The one-dimensional soft-Coulomb model of [H–He–H–H]³⁺

Two electrons on a continuous line repel by w(r) = 1/√(r² + 0.5625), in atomic units. Fixed nuclei of charges 1, 2, 1 and 1 at x = −4.5, −1.5, 1.5 and 4.5 attract each with v(x) = −1/√((x + 4.5)² + 0.5625) − 2/√((x + 1.5)² + 0.5625) − 1/√((x − 1.5)² + 0.5625) − 1/√((x − 4.5)² + 0.5625). E is the lowest singlet. Nuclear repulsion is not included.

Bounds, including those on v, orbital energies and Onsager's cost, are rounded outwards (lower ones down, upper ones up). Gaps and the percentage recovered come from the printed numbers.

Cutting the line at ±9 with Neumann conditions can only lower E, and v ≥ −0.654 outside. With one or two electrons out there, their repulsion dropped and the rest bounded as below, the energy is at least −2.757 − 0.654 = −3.411 or −2 × 0.654 = −1.308. So a lower bound for |x| < 9 holds on the whole line, up to −3.411.

At the nuclei, v(−4.5) = −4/3 − 2/√9.5625 − 1/√36.5625 − 1/√81.5625 = −2.256, v(−1.5) = −1/√9.5625 − 8/3 − 1/√9.5625 − 1/√36.5625 = −3.479, v(1.5) = −1/√36.5625 − 2/√9.5625 − 4/3 − 1/√9.5625 = −2.469 and v(4.5) = −1/√81.5625 − 2/√36.5625 − 1/√9.5625 − 4/3 = −2.098. Inside the cuts, orbitals 1 to 5 have energies of at least −2.757, −2.088, −1.876, −1.664, −1.439. Dropping w gives E ≥ −2 × 2.757 = −5.514.

Onsager: w is positive definite, so the two electrons with countercharges 0.2, 1.1, 0.4 and 0.1 at −4.5, −1.5, 1.5 and 4.5 have energy ≥ 0, self-terms included. In place of their repulsion, v becomes −0.8/√((x + 4.5)² + 0.5625) − 0.9/√((x + 1.5)² + 0.5625) − 0.6/√((x − 1.5)² + 0.5625) − 0.9/√((x − 4.5)² + 0.5625), at a cost of ½(2 + 0.2² + 1.1² + 0.4² + 0.1²)w(0) + 0.7w(3) + 0.19w(6) + 0.02w(9) ≤ 2.541. The new levels inside the cuts give E ≥ −2 × 1.430 − 2.541 = −5.401, recovering 13% of w's effect (about 0.860).

A preliminary trial state gives E ≤ −4.65. Bazley's inequality w ≥ P[P(w + c)⁻¹P]⁻¹P − c holds for any projection P and shift c > 0. If P keeps the orbital products with energy under the cutoff −4.65 + c, all others stay at or above −4.65, and a finite matrix gives the bound. For the orbitals (1,1) alone, ⟨w⟩ ≈ 0.943 would become 1/0.63193 − 0.7 ≈ 0.882 at c = 0.7. The cutoff −3.95 keeps seven singlets and gives −4.663. The best trial state's main configurations in the first eight orbitals have these uncertified weights.
orbitals | energy | in that matrix's lowest state | in the best trial state
(1,1) | −2 × 2.757 = −5.514 | 0.8633 | 0.8415
(1,3) | −2.757 − 1.876 = −4.633 | 0.0647 | 0.0714
(1,2) | −2.757 − 2.088 = −4.845 | 0.0611 | 0.0682
(2,2) | −2 × 2.088 = −4.176 | 0.0075 | 0.0085
(1,4) | −2.757 − 1.664 = −4.421 | 0.0019 | 0.0020
(2,3) | −2.088 − 1.876 = −3.964 | 0.0014 | 0.0016
(2,5) | −2.088 − 1.439 = −3.527 | left out | 0.0015
all others | – | 0.0001 | 0.0053

Rayleigh–Ritz with walls at ±9 gives upper bounds, and gaps are relative to w's effect, 0.860.
c | cutoff | Neumann states | lower | upper | gap | time
0.7 | −3.95 | 7 | −4.663 | −4.642 | 2.4% | 30 ms
1.5 | −3.15 | 18 | −4.6566 | −4.6500 | 0.77% | 40 ms
3 | −1.65 | 54 | −4.6549 | −4.6532 | 0.20% | 40 ms
10 | 5.35 | 247 | −4.654330 | −4.654279 | 0.0059% | 0.10 s
30 | 25.35 | 782 | −4.6543184 | −4.6543161 | 0.00027% | 0.89 s
So −4.6543184 ≤ E ≤ −4.6543161. The trial state has ⟨w⟩ ≈ 0.719 and largest natural occupations 1.951, 0.038, 0.010, under 0.001, with 0.115, 1.587, 0.288 and 0.010 electrons nearest to x = −4.5, −1.5, 1.5 and 4.5.

Moving the four nuclei gives:
spacings | nuclear repulsion | that plus E
2, 2, 2 | 5w(2) + 3w(4) + w(6) = 3.2434 | [−2.31266, −2.31265]
2.5, 2.5, 2.5 | 5w(2.5) + 3w(5) + w(7.5) = 2.6417 | [−2.39217, −2.39215]
3, 3, 3 | 5w(3) + 3w(6) + w(9) = 2.22377041 | [−2.4305480, −2.4305456]
3.5, 3.5, 3.5 | 5w(3.5) + 3w(7) + w(10.5) = 1.9180 | [−2.45742, −2.45740]
4.5, 4.5, 4.5 | 5w(4.5) + 3w(9) + w(13.5) = 1.5021 | [−2.50825, −2.50822]
The total falls at each step outwards.